The Ising ferromagnet in a field on the bilayer Lieb lattice, from its Lee–Yang zeros

The infinite bilayer Lieb lattice has sites A to F in each cell (r₁,r₂). The bonds are A–B, A–C, A–C(−1,0), A–E, A–E(0,−1), B–D, B–D(−1,0), B–F, B–F(0,−1), C–D, E–F and their translates, where a bare letter means cell 0. Relative to all spins up, each bond of unlike spins has weight u = e^(−2βJ) = 1/2, and each down spin z = e^(−2βh) = 1/2. Bound p = lim (ln Z)/N per site.

Bounds are rounded outwards (lower ones down, upper ones up), and the table's gaps come from the printed numbers.

By Lee and Yang all zeros lie at z = e^(iθ), so p is the mean of g(x) = ½ ln(1/4 + (1/2)x) over x = 2 − 2cos θ in [0, 4], and g's derivatives alternate in sign. The cluster expansion p = Σ bₖzᵏ gives cₖ = ⟨cos kθ⟩ = −k bₖ, and then ⟨x⟩ = 2 − 2c₁, ⟨x²⟩ = 6 − 8c₁ + 2c₂, and so on.

A cell has four sites of coordination 3 and two sites of coordination 5, eleven bonds, no triangles and four four-rings. Expanding the density of down spins on Weitz's tree of self-avoiding walks gives, per cell of six sites:
6b₁ = 4u³ + 2u⁵, so c₁ = −3/32
6b₂ = 2u⁴ + 4u⁶ − 7u⁸ − 2u¹⁰, so c₂ = −27/512
6b₃ = 16u⁷ − (92/3)u⁹ − 4u¹¹ + 18u¹³ + (8/3)u¹⁵, so c₃ = −67/2048
6b₄ = 35u⁸ − 80u¹⁰ − 44u¹² + 168u¹⁴ − (65/2)u¹⁶ − 44u¹⁸ − 4u²⁰, so c₄ ≈ −0.03829
6b₅ = 62u⁹ − 136u¹¹ − 336u¹³ + (4984/5)u¹⁵ − 354u¹⁷ − 556u¹⁹ + 214u²¹ + 104u²³ + (32/5)u²⁵, so c₅ ≈ −0.03370
6b₆ = 6u⁸ + 80u¹⁰ − (328/3)u¹² − 1536u¹⁴ + 4130u¹⁶ − (3524/3)u¹⁸ − 5114u²⁰ + 3612u²² + (3737/3)u²⁴ − 890u²⁶ − 240u²⁸ − (32/3)u³⁰, so c₆ ≈ −0.03570
The next cₖ are about −0.0316, −0.0286, −0.0234, −0.0249, −0.0223.

For k = 0, 1, …, the moments mₖ = ⟨xᵏ⟩ begin 1, 35/16, 1701/256, 22779/1024, 5111397/65536, then about 280.965. The means of (4 − x)xᵏ begin 29/16, 539/256, 4437/1024, 720027/65536, then about 31.0103. These means, and the rules and series below, use the unrounded cₖ.

A Gauss, Radau or Lobatto rule replaces the spectrum by a few weighted nodes with the same moments up to order K, fixing none, one or both ends of x's range as nodes. The others are the roots of a polynomial that is orthogonal under the weight which vanishes at those ends. The rule integrates a Hermite interpolant of g, whose remainder has one sign, so rules with a node at 0 give lower bounds and the others upper bounds.
K = 1: Lobatto gives (29/64) g(0) + (35/64) g(4) ≈ −0.3141 + 0.2217, so p ≥ −0.093.
   Gauss gives g(35/16), so p ≤ 0.148.
K = 2: Radau gives (68/243) g(0) + (175/243) g(243/80) ≈ −0.194 + 0.205, so p ≥ 0.011.
   Radau gives (841/1317) g(539/464) + (476/1317) g(4) ≈ −0.059 + 0.147, so p ≤ 0.088.
K = 3: Lobatto gives 0.1974 g(0) + 0.5268 g(2.058) + 0.2758 g(4) ≈ −0.1368 + 0.0648 + 0.1118, so p ≥ 0.039.
   Gauss, from the roots of 121856x² − 505296x + 295659, gives 0.4583 g(0.7050) + 0.5417 g(3.442) ≈ −0.116 + 0.184, so p ≤ 0.068.
K = 4: Radau, from the roots of 8409856x² − 42507696x + 43595649, gives 0.14886 g(0) + 0.40895 g(1.4304) + 0.44219 g(3.624) ≈ −0.1032 − 0.0072 + 0.1600, so p ≥ 0.049.
   Radau, from the roots of x² − 3.15457x + 1.27384, gives 0.3541 g(0.4755) + 0.4273 g(2.679) + 0.2186 g(4) ≈ −0.127 + 0.099 + 0.089, so p ≤ 0.061.

Gaps are relative to the last row's midpoint, p ≈ 0.0558, and K = 9 is skipped.
K | p ≥ | p ≤ | gap/p
5 | 0.0532 | 0.0578 | 8.2%
6 | 0.0547 | 0.0567 | 3.6%
7 | 0.05532 | 0.05615 | 1.5%
8 | 0.05558 | 0.05595 | 0.66%
10 | 0.055748 | 0.055822 | 0.13%
11 | 0.055771 | 0.055805 | 0.061%
These rules and 11 exact moments took 1 s. Up to K = 1 the lower rules don't beat the trivial p ≥ 0. The cluster expansion begins 3/64 + 27/4096 + 67/49152 + 5019/8388608 ≈ 0.05543. Over a range of z, until the bounds grow wide, K = 8 gives:
z | p ≥ | p ≤
1/10 | 0.009650 | 0.009651
1/4 | 0.025301 | 0.025302
1/2 | 0.05558 | 0.05595
3/4 | 0.089 | 0.102

The magnetization is M = ⟨(3/4)/(1/4 + (1/2)x)⟩. That function's derivatives have the opposite signs, so the K = 11 rules swap sides and give 0.86246 ≤ M ≤ 0.86325. Using only |cₖ| ≤ 1 beyond order 11 would leave a gap of 7.6×10⁻⁵ in p, 2.2 times the one in the row K = 11.